20 spin-½ electrons on Haldane's sphere at 2l = 13 with V₀ and V₁ repulsion, total spin 2

N = 20 spin-½ electrons share the 14 orbitals of one Landau level on a sphere, a finite shell with l = 13/2. That is one flux quantum below the value 2l = (3/4) N − 1 of the singlet ν = 4/3 state. With n_m the number of pairs of angular momentum 2l − m (spin triplets for odd m, singlets otherwise), and Haldane's pseudopotentials V_m as coefficients,
H = n₀ + 0.75 n₁.
Bound the lowest energy E with total spin S = 2.

Bounds are rounded outwards (lower ones down, upper ones up), and the certificate's constant down. Gaps come from the printed numbers.

The 14 numbers n_m ≥ 0 sum to 190, of which S(S + 1)/2 + 3N(N − 2)/8 = 138 are triplets. Spread evenly over the pair states they give 41.81, the mean energy of all 225,225 states with S = S_z = 2. The best S = 2 vector in 11,225 occupation states (4 s) gives E ≤ 37.85. Gaps to the upper bound are given as shares of the 3.96 gained below that mean.

Minimizing ⟨H⟩ over mean n_m, under conditions that every state obeys, bounds E from below. The rank-k density multipole has the square G_k = 20 + 2 Σ R_k(m) n_m ≥ 0, where the 6j symbol in R_k(m) = 14(−1)^m{13/2 13/2 13−m; 13/2 13/2 k} makes it a polynomial in x = (13 − m)(14 − m)/97.5 − 1: R₁ = x, R₂ = (195 x² + 2 x − 65)/128. The spin density gives G′_k = 60 + 2 (Σ_triplet − 3 Σ_singlet) R_k n_m ≥ 0. The eight holes form h_m = n_m − (3/7) w_m ≥ 0 pairs in a channel of w_m states, so n₀ ≥ 81/7, n₁ ≥ 225/7, n₂ ≥ 69/7 and so on.
The G_k with k ≤ 1 leave the bound at the trivial 0.
With G₁ and G₂ alone, the minimum 7.37 has n₀ ≈ 7.37, n₂ ≈ 44.63, n₃ ≈ 93.79 and n₁₃ ≈ 44.21, where R₂ ≈ 0.650, −0.312, −0.481, 1.000 and G₁ = G₂ = 0.
With G₁, …, G₃ alone, the minimum 22.31 has n₀ ≈ 22.31, n₂ ≈ 29.69, n₃ ≈ 69.10, n₇ ≈ 26.87 and n₉ ≈ 42.02, where R₃ ≈ 0.421, −0.450, −0.221, 0.411, −0.043 and G₁ = G₂ = G₃ = 0.
With G₁, …, G₈ alone, the minimum 22.68 has n₀ ≈ 22.69, n₂ ≈ 29.31, n₃ ≈ 66.05, n₅ ≈ 8.93, n₇ ≈ 17.39 and n₉ ≈ 45.63, where R₈ ≈ 0.004, 0.168, −0.349, 0.105, −0.083, 0.188 and G₁ = G₂ = G₃ = G₈ = 0.
With G₁, …, G₁₀ alone, the minimum 25.03 has n₀ ≈ 18.16, n₁ ≈ 9.16, n₂ ≈ 33.84, n₃ ≈ 52.02, n₅ ≈ 8.26, n₇ ≈ 32.36, n₉ ≈ 32.52 and n₁₁ ≈ 3.68, where R₉ ≈ 0.001, −0.011, 0.063, −0.197, −0.306, 0.354, −0.387, 0.500 and G₁ = G₂ = G₃ = G₇ = G₈ = G₉ = 0.
Each row gives the bound, and the multipole that its minimum violates most (relative to its constant term), both from unrounded n_m.
conditions | E ≥ | gap | worst multipole | time
G_k, k ≤ 1 | 0.00 | 956% | G₂ = −156 | <1 ms
G_k, k ≤ 2 | 7.37 | 770% | G₃ = −144 | <1 ms
G_k, k ≤ 3 | 22.31 | 392% | G′₁ = −199 | 1 ms
G_k, k ≤ 4 | 22.31 | 392% | G′₁ = −199 | 1 ms
G_k, k ≤ 5 | 22.31 | 392% | G′₁ = −199 | 2 ms
G_k, k ≤ 6 | 22.31 | 392% | G′₁ = −199 | 3 ms
G_k, k ≤ 8 | 22.68 | 383% | G′₁ = −200 | 3 ms
G_k, k ≤ 10 | 25.03 | 324% | G′₁ = −182 | 4 ms
G_k, k ≤ 12 | 27.54 | 260% | G′₁ = −170 | 5 ms
G_k, k ≤ 13 | 29.63 | 208% | G′₁ = −82 | 5 ms
all G_k, G′_k | 33.93 | 99% | all ≥ 0 | 10 ms
+ holes | 35.79 | 52% | all ≥ 0 | 20 ms

A rounded certificate for the full linear program subtracts
0.2843 G₁ + 0.2777 G₂ + 0.1337 G₃ + 0.019 G′₁ + 0.2052 h₁ + 0.1552 h₄ + 0.0453 h₅ + 0.0715 h₆ + 0.0028 h₈ + 0.04 h₁₁ + 0.0258 h₁₂ + 0.0706 h₁₃ + 0.1155 (triplets − 138)
from H, leaving the constant 10.58854 and pair energies ≥ 0.13250. So E ≥ 190·0.13250 + 10.58854 ≥ 35.76. The best trial state's excess of 2.09 over that sits, by unrounded values, in h₁ (27%), G₃ (21%), G₂ (16%), G′₁ (12%), h₅ (9%) and h₄ (8%), with the other 7% in smaller terms. The unrounded certificate, which isn't printed, proves the stronger 35.79.

For cubic O, O†O + OO† has no three-body part, so it constrains the n_m too. Its positivity for O = a†a†a† (T1: 34 blocks up to 5×5, 50 ms) leaves the bound as it is. Adding O = a†a†a (T2: 39 blocks up to 14×14, 0.1 s) gives 36.84 (gap 26%). In all, 36.84 ≤ E ≤ 37.85, with the lower bound from the run with T2, whose own certificate isn't printed.

The mean n_m for m ≤ 9 at each optimum, and the structure factor from all the unrounded n_m (uncertified):
m | x | spread evenly | linear program | + T1, T2 | best trial
0 | 0.87 | 13.37 | 11.69 | 12.74 | 11.66
1 | 0.60 | 37.91 | 32.14 | 32.14 | 34.92
2 | 0.35 | 11.39 | 16.30 | 13.66 | 14.05
3 | 0.13 | 31.85 | 37.62 | 37.50 | 33.17
4 | −0.08 | 9.41 | 8.14 | 8.61 | 9.24
5 | −0.26 | 25.78 | 21.86 | 24.56 | 26.00
6 | −0.43 | 7.43 | 6.43 | 6.43 | 6.85
7 | −0.57 | 19.71 | 20.67 | 19.61 | 20.39
8 | −0.69 | 5.45 | 4.71 | 5.55 | 5.25
9 | −0.79 | 13.65 | 18.00 | 15.23 | 14.29
G_k/20 for k = 1, …, 12, linear program: 0, 0, 0, 0.31, 1.22, 0.47, 0.22, 0.21, 0.13, 0.51, 0.27, 0.01.
+ T1, T2: 0.0008, 0.04, 0.16, 0.58, 0.94, 0.39, 0.23, 0.15, 0.17, 0.27, 0.29, 0.21.
Best trial: 0.00, 0.06, 0.16, 0.38, 0.53, 0.44, 0.35, 0.31, 0.28, 0.26, 0.24, 0.22.

The same conditions, spin by spin:
S | E ≥ | E ≤
0 | 36.48 | 37.51
1 | 36.58 | 37.60
2 | 36.84 | 37.85
3 | 37.43 | 38.46
4 | 38.52 | 39.13
The ground state must have S ≤ 3. A Zeeman term −B S_z forces S = 4 when B > 1.70, and can't when 0 ≤ B < 0.33.